Densest packings on the lattice of corner-sharing octahedra that avoid given separations

The infinite lattice of corner-sharing octahedra consists of the integer points (x, y, z) with exactly one odd coordinate, with metric R² = x² + y² + z². Each site has an occupation n = 0 or 1. Pairs fall into symmetry classes, and no two particles may form a pair of an excluded class.

class | R² | example | pairs per site
1 | 2 | (1,0,0) to (0,1,0) | 4
2 | 4 | (0,1,0) to (2,1,0), ends share 2 class-1 neighbours | 2
2′ | 4 | (−1,0,0) to (1,0,0), ends share 4 class-1 neighbours | 1
4 | 8 | (−1,0,0) to (1,2,0), a site at its midpoint | 4
4′ | 8 | (0,0,1) to (2,2,1), no site at its midpoint | 2
7 | 14 | (3,2,0) to (0,0,1) | 16

Bound the greatest density θ of this hard-core gas, over all configurations, when the excluded classes are {1, 2′, 4}, {1, 2, 2′, 4}, {1, 2, 2′, 4, 4′} or {1, 2, 2′, 4, 4′, 7}.

An inequality that holds in every state of a small cluster can be averaged over all the cluster's symmetry images. That makes it a linear constraint on θ = ⟨n⟩ in any configuration, periodic or not. Below, a, b, c, … are the values on a cluster's sites, in order, and brackets give the classes of their pairs.

Excluding {1, 2′, 4}.
On the pair a (1,0,0), b (0,1,0) [excluded], ⟨(1−a)(1−b)⟩ = 1 − 2θ ≥ 0. Hence θ ≤ 1/2.
On the equilateral triangle a (1,0,0), b (0,1,0), c (0,0,1) [all pairs excluded], only one particle fits, so 1 − 3θ ≥ 0. Hence θ ≤ 1/3.
On the regular octahedron a (0,0,−1), b (0,−1,0), c (−1,0,0), d (1,0,0), e (0,1,0), f (0,0,1) [all pairs excluded], only one particle fits, so 1 − 6θ ≥ 0. Hence θ ≤ 1/6.
With particles only where z ≡ 1 mod 4 (6-site cell, space group P4/mmm), θ = 1/6 is attained.

Excluding {1, 2, 2′, 4}.
On a (0,0,−1), b (2,0,−1), c (0,−1,0), d (2,−1,0), e (1,0,0), f (0,1,0), g (2,1,0), k (1,2,0), l (0,0,1), m (2,0,1), add these lines, whose means follow the arrows:
  2k − (a + b + c + d + e + f + g + l + m) → −7θ
  ad + ag + bc + bf + cm + dl + fm + gl − 2(ak + bk + kl + km) → 0, in a further class 3, with R² = 6
Over 29 allowed states the least sum is −1, so 1 − 7θ ≥ 0. Hence θ ≤ 1/7.
With particles only at (2,1,0), (0,0,1), (3,0,2), with periods (−2,2,2), (4,2,0), (2,0,4) (21-site cell, space group R3), θ = 1/7 is attained.

Excluding {1, 2, 2′, 4, 4′}. The bound θ ≤ 1/7 still holds.
With the same packing, θ = 1/7 is attained.

Excluding {1, 2, 2′, 4, 4′, 7}.
On a (0,0,−1), b (2,0,−1), c (0,2,−1), d (2,2,−1), e (0,−1,0), f (2,−1,0), g (−1,0,0), k (1,0,0), l (0,1,0), m (2,1,0), o (−1,2,0), p (1,2,0), r (0,0,1), s (2,0,1), t (0,2,1), u (2,2,1), v (0,−1,2), w (2,−1,2), β (−1,0,2), γ (1,0,2), ζ (0,1,2), η (2,1,2), κ (−1,2,2), ξ (1,2,2), add:
  −2(d + w + κ) − 6(a + b + c + e + f + g + m + o + p + s + t + v + β + γ + ζ) − 12(u + η + ξ) → −132θ
  6(mξ + pη + sξ + tη + uγ + uζ) + 3(af + am + ao + ap + be + cg + es + eβ + eγ + gt + gv + gζ) − 6(dk + dl + kt + kw + kζ + ls + lγ + lκ + mr + pr + rw + rκ) → 0, in class 3
  3(bη + cξ + fu + ou + vξ + βη) + 2(dη + dξ + uw + uκ + wξ + ηκ) − 2(bw + cκ + df + do + vκ + wβ) − 3(av + aβ + bg + ce + eo + fg) → 0, in a further class 5, with R² = 10
Over 337 allowed states the least sum is −18, so 3 − 22θ ≥ 0. Hence θ ≤ 3/22.
With particles only at (2,−1,0), (−1,2,0), (0,0,1), with periods (2,2,2), (2,2,−4), (2,−4,2) (27-site cell, space group P-31m), θ = 1/9, which is 5/198 short.

excluded classes | sites in the largest cluster that the bound uses | upper bound | packing's density | gap relative to that density
{1, 2′, 4} | 6 | 1/6 | 1/6 | 0
{1, 2, 2′, 4} | 10 | 1/7 | 1/7 | 0
{1, 2, 2′, 4, 4′} | 10 | 1/7 | 1/7 | 0
{1, 2, 2′, 4, 4′, 7} | 24 | 3/22 | 1/9 | 23%